Inner projections for two charged anyons with statistics parameter 3/4 in a trap

Two anyons in a plane gain the phase exp(iπα), α = 3/4, on exchange, and their wavefunction vanishes at contact. They have H = ½(p₁² + p₂² + r₁² + r₂²) + V in oscillator units, with V = 1/r at distance r. E is the second level with relative angular momentum −2 + α and an unexcited centre of mass.

Bounds are rounded outwards (lower ones down, upper ones up). Gaps come from the printed numbers.

Write the state as f(r) times the free r^(5/4) exp(−r²/4). On f, H = 13/4 + K + V, and means ⟨…⟩ have the weight r^(7/2) exp(−r²/2). Here Krᵏ = k rᵏ − k(k + 5/2) rᵏ⁻², so Kr = −(7/2)/r + r and Kr² = −9 + 2r². Its levels are 0, 2, 4, 6, … ⟨Krᵏ⟩ = 0 and ⟨r⟩ = μ = √2 Γ(11/4)/Γ(9/4) ≈ 2.007553 give ⟨r⁻¹⟩ = (2/7)μ, ⟨r²⟩ = 9/2, ⟨r³⟩ = (11/2)μ, ⟨r⁴⟩ = 117/4 and ⟨r⁵⟩ = (165/4)μ.

Schwarz's inequality gives V ≥ |g⟩⟨g|/⟨g²/V⟩ for any g. Choosing g = (K − ε)f makes this weaker repulsion solvable: it lifts as many of K's levels above ε as the quadratic form G = ⟨fg⟩ + ⟨g²/V⟩ has negative directions. Try f = 1 − (2/9)r², with Kf = 2 − (4/9)r² and 1/V = r:
⟨f²⟩ = ⟨1 − (4/9)r² + (4/81)r⁴⟩ = 1 − 2 + 13/9 = 4/9
⟨rf²⟩ = ⟨r − (4/9)r³ + (4/81)r⁵⟩ = μ − (22/9)μ + (55/27)μ = (16/27)μ.
So G ≈ 1.1897(ε − 2)² − 0.44444(ε − 2), negative from 2.000 to 2.374. Hence E − 13/4 ≥ 2.373.

At ε = 2.484, one of two levels must be lifted:
f = 1 + 0.607r − 0.473r²
g = −2.1245/r + 1.773 − 0.900788r + 0.228932r²
⟨fg⟩ ≈ ⟨−2.1245/r + 0.4834285 + 1.1803115r − 1.1564753r² + 0.56503445r³ − 0.10828484r⁴⟩ ≈ −0.498238
⟨g²/V⟩ ≈ ⟨4.5135003/r − 7.533477 + 6.9709772r − 4.1669263r² + 1.6232119r³ − 0.4124384r⁴ + 0.052409861r⁵⟩ ≈ 0.497924.
G ≈ −0.000314 < 0, so E − 13/4 ≥ 2.484. Bazley's projection on 2, 3, 4, 8 and 16 of K's eigenfunctions gives 2.417, 2.464, 2.479, 2.4924 and 2.4960.

Building f from the first n of 1, r, r², …, with Rayleigh–Ritz in the same, encloses E − 13/4. Gaps are relative to V's shift of this level, about 0.497.
n | lower | upper | gap | time
3 | 2.484 | 2.500 | 3.2% | 10 ms
4 | 2.497346 | 2.497439 | 0.019% | 10 ms
6 | 2.497431470 | 2.497431547 | 1.5×10⁻⁵% | 20 ms
So 5.747431470 ≤ E ≤ 5.747431547.